A lower bound worked in full for the cyanomethyl radical (H₂CCN) with C1–C2 at 2 Å, (3e, 3o)

The model geometry is planar C2v, with these bond lengths in Å: C1–C2 1.39; C2–N 1.17; C1–H1, C1–H2 1.09. Angles: C1–C2–N 180°, H1–C1–C2 120°. From there C1–C2 is set to 2 Å, the pieces moving rigidly. H is the Coulomb Hamiltonian of 3 electrons in the 3 natural orbitals of a ²B₁ CASSCF/cc-pVDZ solution, with 9 inner orbitals (6 a₁, 1 b₁, 2 b₂) kept full.

Orbitals (C2v labels; main atomic weights):
1 (a₁): σ(C1–C2); C2 2p 34%, C1 2p 32%, C2 2s 24%
2 (b₁): C1 2pπ
3 (a₁): σ*(C1–C2); C1 2p 41%, C2 2s 21%, C2 2p 18%

With E_pq = Σ_σ a†_pσ a_qσ, and leaving out the constant energy of the nuclei and inner orbitals, H = Σ h_pq E_pq + ½ Σ (pq|rs)(E_pq E_rs − δ_qr E_ps). The integrals below, rounded to whole millihartrees (mEh), define this finite model, whose lower bounds say nothing about the continuum. Those not related to them by permutation symmetry are zero.
h₁₁ = −1542, h₂₂ = −1197, h₃₃ = −1169, h₁₃ = −55
(11|11) = 556, (22|22) = 556, (33|33) = 578, (11|22) = 384, (11|33) = 545, (22|33) = 441
(12|12) = 21, (13|13) = 166, (23|23) = 30
(11|13) = −40, (12|23) = 23, (13|22) = 117, (13|33) = 2

Enclose its lowest doublet energy E by a trial state and a certificate short enough to check.

Energy bounds are rounded outwards (lower ones down, upper ones up), and floors on eigenvalues and the certificate's constant are rounded down. Gaps come from the printed energies.

The determinant Φ with occupations |210⟩ has E₀ = 2h₁₁ + h₂₂ + (11|11) + 2(11|22) − (12|12) = −2978. These orthogonal functions have its spin:
E₃₁²Φ/2, with coupling to Φ (13|13) = 166, lies −2h₁₁ + 2h₃₃ − (11|11) + (33|33) − 2(11|22) + 2(22|33) + (12|12) − (23|23) = 873 above it
E₃₂E₂₁Φ, with squared norm 2 and coupling to Φ h₁₃ + (11|13) + (12|23) + (13|22) = 45
On Φ and these, H − E₀ has the lower triangle [0; 166, 873; 45, 18, 753]. The coefficients 1, −0.18, −0.05 give E ≤ −2978 − 33.7683/1.0374 ≤ −3010.55. Full CI, which is numerically exact, gives E ≤ −3011.732, so the correlation energy E₀ − E is 33.732 mEh.

On 3 electrons, H is a sum over pairs of K = (h + h′)/2 + v, where h and h′ act on the pair's two electrons and v is their repulsion. A doublet has on average 1.5 singlet and 1.5 triplet pairs. Each costs at least K's lowest eigenvalue for its spin (the D condition). The normalized pair 11 has 2×(−1542)/2 + 556 = −986.0, and 12 has (−1542 − 1197)/2 + 384 ± 21. Here are K's blocks, as rounded lower triangles, each with a floor on its eigenvalues that was proved by exact elimination.
Singlet 11, 13, 22, 33: [−986.0; −95.5, −644.5; 21.0, 32.5, −641.0; 166.0, −36.1, 30.0, −591.0] ≥ −1061.8
Singlet 12, 23: [−964.5; 112.5, −712.0] ≥ −1007.4
Triplet 12, 23: [−1006.5; −66.5, −772.0] ≥ −1024.1
Triplet 13: −976.5
So E ≥ −1.5×1061.8 − 1.5×1024.1 ≥ −3128.9, a gap of 347% of the correlation energy.

Holes give the Q condition. The full shell has the Fock elements F₁₁ = −1542 + 556 + 2×384 − 21 + 2×545 − 166 = 685, F₂₂ = −1197 + 556 + 2×384 − 21 + 2×441 − 30 = 958, F₃₃ = −1169 + 578 + 2×545 − 166 + 2×441 − 30 = 1185 and F₁₃ = 118, and the energy tr(h + F) = −1080. Its 3 holes have −F for h and the same repulsion, and form 1.5 singlet and 1.5 triplet pairs.
Singlet 11, 13, 22, 33: [−129.0; −140.0, −224.0; 21.0, 32.5, −402.0; 166.0, −80.6, 30.0, −607.0] ≥ −664.7
Singlet 12, 23: [−416.5; 81.0, −600.5] ≥ −631.1
Triplet 12, 23: [−458.5; −35.0, −660.5] ≥ −666.4
Triplet 13: −556.0
So E ≥ −1080 − 1.5×664.7 − 1.5×666.4 ≥ −3076.7, a gap of 193%.

Subtracting squares first does better. Let γ_pq = ⟨E_pq⟩ and Γ_pq,rs = Σ_στ ⟨a†_pσ a†_qτ a_sτ a_rσ⟩ = Γ_qp,sr = Γ_rs,pq in a real state, so that ⟨H⟩ = Σ h_pq γ_pq + ½ Σ (pr|qs) Γ_pq,rs. ‖B‖² is ⟨B†B⟩ summed over any spin components, P†_pq = a†_p↑a†_q↓ + a†_q↑a†_p↓ (one term if p = q), and σ_pq = a†_p σ a_q with Pauli's matrices.
s₁ = ‖P†₁₃ − 0.58P†₁₁ − 0.11P†₃₃‖² = 2.3485 − 1.3364γ₁₁ − 1.0121γ₃₃ + 1.38γ₁₃ + 0.1682Γ₁₁,₁₁ + Γ₁₃,₁₃ + Γ₁₃,₃₁ + 0.00605Γ₃₃,₃₃ − 1.16Γ₁₁,₁₃ + 0.0638Γ₁₁,₃₃ − 0.22Γ₁₃,₃₃
s₂ = ‖σ₃₃ − 0.15σ₁₃ + 0.04σ₂₂ + 0.03σ₃₁‖² = 0.0027γ₁₁ + 0.0048γ₂₂ + 3.0675γ₃₃ + 0.18γ₁₃ − 0.0468Γ₁₃,₁₃ − 0.0234Γ₁₃,₃₁ − 0.0048Γ₂₂,₂₂ − 0.08Γ₂₃,₂₃ − 0.16Γ₂₃,₃₂ − 3Γ₃₃,₃₃ + 0.027Γ₁₁,₃₃ + 0.0192Γ₁₂,₂₃ + 0.0096Γ₁₂,₃₂ + 0.72Γ₁₃,₃₃
s₃ = ‖P†₂₂ + 0.14P†₁₁‖² = 1.0196 − 0.0196γ₁₁ − γ₂₂ + 0.0098Γ₁₁,₁₁ + 0.5Γ₂₂,₂₂ + 0.14Γ₁₁,₂₂
s₄ = ‖σ₁₃ − 0.18σ₃₁ + 0.16σ₃₃ − 0.11σ₂₂‖² = 0.0972γ₁₁ + 0.0363γ₂₂ + 3.0768γ₃₃ − 0.1728γ₁₃ − 2.0648Γ₁₃,₁₃ − 1.0324Γ₁₃,₃₁ − 0.0363Γ₂₂,₂₂ + 0.0352Γ₂₃,₂₃ + 0.0704Γ₂₃,₃₂ − 0.0768Γ₃₃,₃₃ + 1.08Γ₁₁,₃₃ + 0.3608Γ₁₂,₂₃ + 0.1804Γ₁₂,₃₂ − 0.7872Γ₁₃,₃₃

In ⟨H⟩ − 240.6s₁ − 7.1s₂ − 100.4s₃ − 125.8s₄, these coefficients change:
constant: −2.3485×240.6 − 1.0196×100.4 ≥ −667.42
γ₁₁: −1542 + 1.3364×240.6 − 0.0027×7.1 + 0.0196×100.4 − 0.0972×125.8 ≈ −1230.74
γ₂₂: −1197 − 0.0048×7.1 + 100.4 − 0.0363×125.8 ≈ −1101.2
γ₃₃: −1169 + 1.0121×240.6 − 3.0675×7.1 − 3.0768×125.8 ≈ −1334.33
γ₁₃: −110 − 1.38×240.6 − 0.18×7.1 + 0.1728×125.8 ≈ −421.57
Γ₁₁,₁₁: 278 − 0.1682×240.6 − 0.0098×100.4 ≈ 236.55
Γ₁₃,₁₃: 545 − 240.6 + 0.0468×7.1 + 2.0648×125.8 ≈ 564.48
Γ₁₃,₃₁: 166 − 240.6 + 0.0234×7.1 + 1.0324×125.8 ≈ 55.44
Γ₂₂,₂₂: 278 + 0.0048×7.1 − 0.5×100.4 + 0.0363×125.8 ≈ 232.4
Γ₂₃,₂₃: 441 + 0.08×7.1 − 0.0352×125.8 ≈ 437.14
Γ₂₃,₃₂: 30 + 0.16×7.1 − 0.0704×125.8 ≈ 22.28
Γ₃₃,₃₃: 289 − 0.00605×240.6 + 3×7.1 + 0.0768×125.8 ≈ 318.51
Γ₁₁,₁₃: −80 + 1.16×240.6 ≈ 199.1
Γ₁₁,₂₂: 21 − 0.14×100.4 ≈ 6.94
Γ₁₁,₃₃: 166 − 0.0638×240.6 − 0.027×7.1 − 1.08×125.8 ≈ 14.59
Γ₁₂,₂₃: 46 − 0.0192×7.1 − 0.3608×125.8 ≈ 0.48
Γ₁₂,₃₂: 234 − 0.0096×7.1 − 0.1804×125.8 ≈ 211.24
Γ₁₃,₃₃: 4 + 0.22×240.6 − 0.72×7.1 + 0.7872×125.8 ≈ 150.85
Sharing each, unrounded, among its equal moments gives new integrals, and a new K.
Singlet 11, 13, 22, 33: [−757.65; −8.26, −662.61; 6.94, 32.53, −636.40; 14.59, −42.38, 30.00, −697.32] ≥ −761.04
Singlet 12, 23: [−760.97; 0.46, −758.35] ≥ −761.06
Triplet 12, 23: [−802.97; 0.01, −802.90] ≥ −802.98
Triplet 13: at least −773.50
So E ≥ −667.42 − 1.5×761.06 − 1.5×802.98 = −3013.48, a gap of 5.2%, and with the short trial state −3013.48 ≤ E ≤ −3010.55.

What each square buys, with the weights optimized afresh each time:
square | E ≥ with those up to it | E ≥ with all but it
s₁ | −3039.0 | −3123.0
s₂ | −3036.6 | −3015.4
s₃ | −3036.2 | −3036.6
s₄ | −3013.5 | −3036.2

A semidefinite program over all squares of aa, a†a† and a†a (DQG) certifies −3012.769 (a gap of 3.1%, in 0.01 s). Adding T1 and T2′, the sums of two squares of cubic operators whose three-electron terms cancel, gives −3011.733 (exact but for rounding).